Nine impenetrable particles of unequal masses

Point particles of masses 1, 2, 4, 6, 4, 6, 6, 6 and 1 keep that order in a hard box of length 1. H = −Σ(1/mᵢ)∂ᵢ², and ψ vanishes at every contact, so this is a billiard in a 9-simplex. Bound its ground energy E, in units of π².

Bounds are rounded outwards (lower ones down, upper ones up). Percentages come from the printed bounds.

Equal masses m are free fermions with E = 285/m, and adding mass lowers E, so 95/2 ≤ E ≤ 285.

Let s₀, …, s₉ be the gaps. Their product φ is positive, and its local energy Hφ/φ, whose minimum is a lower bound (Barta), is 2/(s₀s₁) + 1/(s₁s₂) + 1/(2s₂s₃) + 1/(3s₃s₄) + 1/(2s₄s₅) + 1/(3s₅s₆) + 1/(3s₆s₇) + 1/(3s₇s₈) + 2/(s₈s₉). Apply AM–GM with the weights (8, 4, 4, 3, 4, 3, 3, 2, 8)/39. The resulting monomial is least at s = (8, 12, 8, 7, 7, 7, 6, 5, 10, 8)/78, so π²E ≥ 8×39³/(5⁵·6⁶·7²¹·8⁴⁴·10¹⁰·12¹⁴·16⁸·18⁹)^(1/39), or E ≥ 65.80.

Dropping the kinetic energy of every (k + 1)-th particle turns it into a wall that may stand anywhere. A block between walls costs e/length², and by Hölder the blocks together cost at least (Σ∛e)³. Unequal blocks are triangles and tetrahedra, certified by finite elements. Their e and all cube roots are rounded down.

k | frozen particles | blocks' masses and e | cost
1 | 1, 3, 5, 7, 9 | (2) 1/2; (6) 1/6; (6) 1/6; (6) 1/6 | (0.793 + 0.550 + 0.550 + 0.550)³ ≥ 14.58
1 | 2, 4, 6, 8 | (1) 1; (4) 1/4; (4) 1/4; (6) 1/6; (1) 1 | (1 + 0.629 + 0.629 + 0.550 + 1)³ ≥ 55.21
2 | 1, 4, 7 | (2, 4) 1.821; (4, 6) 1.031; (6, 1) 2.475 | (1.221 + 1.010 + 1.352)³ ≥ 45.99
2 | 2, 5, 8 | (1) 1; (4, 6) 1.031; (6, 6) 5/6; (1) 1 | (1 + 1.010 + 0.941 + 1)³ ≥ 61.67
2 | 3, 6, 9 | (1, 2) 3.643; (6, 4) 1.031; (6, 6) 5/6 | (1.538 + 1.010 + 0.941)³ ≥ 42.47
3 | 1, 5, 9 | (2, 4, 6) 4.058; (6, 6, 6) 7/3 | (1.595 + 1.326)³ ≥ 24.92
3 | 2, 6 | (1) 1; (4, 6, 4) 3.132; (6, 6, 1) 5.220 | (1 + 1.463 + 1.734)³ ≥ 73.92
3 | 3, 7 | (1, 2) 3.643; (6, 4, 6) 2.662; (6, 1) 2.475 | (1.538 + 1.385 + 1.352)³ ≥ 78.12
3 | 4, 8 | (1, 2, 4) 7.518; (4, 6, 6) 2.713; (1) 1 | (1.958 + 1.394 + 1)³ ≥ 82.42

Each particle moves in k of its k + 1 rows, so E ≥ 14.58 + 55.21 ≥ 69.79, E ≥ (45.99 + 61.67 + 42.47)/2 ≥ 75.06 and E ≥ (24.92 + 73.92 + 78.12 + 82.42)/3 ≥ 86.46. From above, try Πsᵃ, with a power a for each gap.

gap | adjacent Σ1/m | a | Σ(1/m)/(2a − 1) | mean s
s₀ | 1 | 7/4 | 2/5 | 4.5/40 = 0.113
s₁ | 1 + 1/2 = 3/2 | 2 | 1/2 | 5/40 = 0.125
s₂ | 1/2 + 1/4 = 3/4 | 3/2 | 3/8 | 4/40 = 0.100
s₃ | 1/4 + 1/6 = 5/12 | 5/4 | 5/18 | 3.5/40 = 0.088
s₄ | 1/6 + 1/4 = 5/12 | 5/4 | 5/18 | 3.5/40 = 0.088
s₅ | 1/4 + 1/6 = 5/12 | 5/4 | 5/18 | 3.5/40 = 0.088
s₆ | 1/6 + 1/6 = 1/3 | 5/4 | 2/9 | 3.5/40 = 0.088
s₇ | 1/6 + 1/6 = 1/3 | 5/4 | 2/9 | 3.5/40 = 0.088
s₈ | 1/6 + 1 = 7/6 | 7/4 | 7/15 | 4.5/40 = 0.113
s₉ | 1 | 7/4 | 2/5 | 4.5/40 = 0.113

With Σ(2a + 1) = 40 and the fourth column's sum, Dirichlet's integral gives π²E ≤ 39×38×(1231/360)/4. A polynomial factor improves on it:

degree | terms | E ≤ | excess over 86.46 | time
0 | 1 | 128.4 | 49% | 4 ms
1 | 10 | 126.9 | 47% | 5 ms
2 | 55 | 115.9 | 34% | 8 ms
3 | 220 | 113.3 | 31% | 60 ms

So 86.46 ≤ E ≤ 113.3, where the lower bound is that of k = 3. The last trial state has the mean gaps (0.115, 0.132, 0.105, 0.087, 0.086, 0.085, 0.080, 0.080, 0.118, 0.112).